Width of the third band of the optical superlattice −2 cos 2x + 4 cos 4x − 2.5 cos 6x

An atom on the infinite line has H = −d²/dx² + V with V = −2 cos 2x + 4 cos 4x − 2.5 cos 6x, of period π, in recoil units. Bound the width of band 3, counting the lowest as 1.

Bounds are rounded outwards (lower ones down, upper ones up). Percentages, and bounds on the width for this V, come from the printed numbers.

V is even, so by Floquet theory gap n lies between the levels aₙ and bₙ that grow out of cos nx and sin nx. Band 3 runs from max(a₂, b₂) to min(a₃, b₃), and bounding all four as below shows that these are a₂ and a₃. Subdividing the period proves V ≥ v = −4.73, against −8.5 from the amplitudes alone.

a₂ is the second level among 1, cos 2x, cos 4x, …, where
V × 1 = −2 cos 2x + 4 cos 4x − 2.5 cos 6x
V cos 2x = −1 + 2 cos 2x − 2.25 cos 4x + 2 cos 6x − 1.25 cos 8x
V cos 4x = 2 − 2.25 cos 2x − cos 6x + 2 cos 8x − 1.25 cos 10x
Twice the mean of f(H − E)g, for f and g up to cos 4x, is the matrix

  [−2E, −2, 4]
  [−2, 6 − E, −2.25]
  [4, −2.25, 16 − E]

At E = 5.62 its pivots in Gaussian elimination (exact in sign) are −11.2, 0.736 and −0.117. As two are negative, min–max gives a₂ < 5.62. On the omitted waves H − E ≥ q² + v − E, where q ≥ 6 is the wave number. So the Schur complement is at least the matrix minus Σ uuᵀ/(q² + v − E), with u each wave's column of couplings. For the lower bound take E = 5.46:

omitted | u | denominator
cos 6x | (−2.5, 2, −1) | 36 − 4.73 − 5.46 = 25.81
cos 8x | (0, −1.25, 2) | 64 − 4.73 − 5.46 = 53.81
cos 10x | (0, 0, −1.25) | 100 − 4.73 − 5.46 = 89.81

The entries that change are
(1, 1): −10.92 − 6.25/25.81 ≈ −11.1622
(1, 2): −2 + 5/25.81 ≈ −1.8063
(1, 3): 4 − 2.5/25.81 ≈ 3.9031
(2, 2): 0.54 − 4/25.81 − 1.5625/53.81 ≈ 0.3560
(2, 3): −2.25 + 2/25.81 + 2.5/53.81 ≈ −2.1261
(3, 3): 10.54 − 1/25.81 − 4/53.81 − 1.5625/89.81 ≈ 10.4095

The pivots become −11.2, 0.648 and 0.0437. As only one is negative, a₂ ≥ 5.46.

a₃ is the second level among cos x, cos 3x, cos 5x, …, where
V cos x = −cos x + cos 3x + 0.75 cos 5x − 1.25 cos 7x
V cos 3x = cos x − 1.25 cos 3x − cos 5x + 2 cos 7x − 1.25 cos 9x
V cos 5x = 0.75 cos x − cos 3x − cos 7x + 2 cos 9x − 1.25 cos 11x
Up to cos 5x the matrix is

  [−E, 1, 0.75]
  [1, 7.75 − E, −1]
  [0.75, −1, 25 − E]

At E = 7.84 its pivots are −7.84, 0.0376 and −4.55. As two are negative, a₃ < 7.84. For the lower bound take E = 7.72:

omitted | u | denominator
cos 7x | (−1.25, 2, −1) | 49 − 4.73 − 7.72 = 36.55
cos 9x | (0, −1.25, 2) | 81 − 4.73 − 7.72 = 68.55
cos 11x | (0, 0, −1.25) | 121 − 4.73 − 7.72 = 108.55

The entries that change are
(1, 1): −7.72 − 1.5625/36.55 ≈ −7.762750
(1, 2): 1 + 2.5/36.55 ≈ 1.068399
(1, 3): 0.75 − 1.25/36.55 ≈ 0.715800
(2, 2): 0.03 − 4/36.55 − 1.5625/68.55 ≈ −0.102233
(2, 3): −1 + 2/36.55 + 2.5/68.55 ≈ −0.908811
(3, 3): 17.28 − 1/36.55 − 4/68.55 − 1.5625/108.55 ≈ 17.179894

The pivots become −7.76, 0.0448 and 2.59. As only one is negative, a₃ ≥ 7.72.

So 2.1 ≤ a₃ − a₂ ≤ 2.38. With other numbers of waves in each sector:

waves | a₂ | a₃ | uncertainty/width | time
2 | [5.0, 6.4] | [7.70, 7.88] | 70% | 2 ms
3 | [5.46, 5.62] | [7.72, 7.84] | 12% | 2 ms
4 | [5.484, 5.496] | [7.737, 7.756] | 1.4% | 2 ms
5 | [5.4850, 5.4872] | [7.73851, 7.73879] | 0.11% | 2 ms
6 | [5.485200, 5.485271] | [7.738524, 7.738569] | 0.0051% | 2 ms
7 | [5.48520297, 5.48520333] | [7.7385257, 7.7385269] | 6.9×10⁻⁵% | 2 ms

The width therefore lies in [2.25332237, 2.25332393], about 45% of the free value 9 − 4. Against a₃ ≈ 7.73853, the upper bound from three waves, 7.83029, is 0.09176 too high and the lower one, 7.72657, is 0.01196 too low. Using the smallest denominator throughout would leave it 0.02871 too low. Aronszajn's projection of V − v on the same waves leaves it 0.00580 too low.

A band's Wannier function is centred on x = 0 if its two edges have the same parity, and on π/2 otherwise (Kohn, Zak). Certified with up to 24 waves, and rounded outwards:

band | bottom | top | centre
1 | a₀ ≥ −0.70 | a₁ ≤ −0.20 | 0
2 | b₁ ≥ 0.69 | b₂ ≤ 1.86 | 0
3 | a₂ ≥ 5.48 | a₃ ≤ 7.74 | 0
4 | b₃ ≥ 10.83 | b₄ ≤ 15.87 | 0
5 | a₄ ≥ 16.78 | a₅ ≤ 24.94 | 0

Changing one amplitude:

amplitude of cos 6x | width of band 3
2.5 | [2.68, 2.69]
0 | [3.00, 3.01]
−1.25 | [2.60, 2.61]
−2.5 | [2.25, 2.26]
−5 | [1.68, 1.69]
−7.5 | [1.26, 1.27]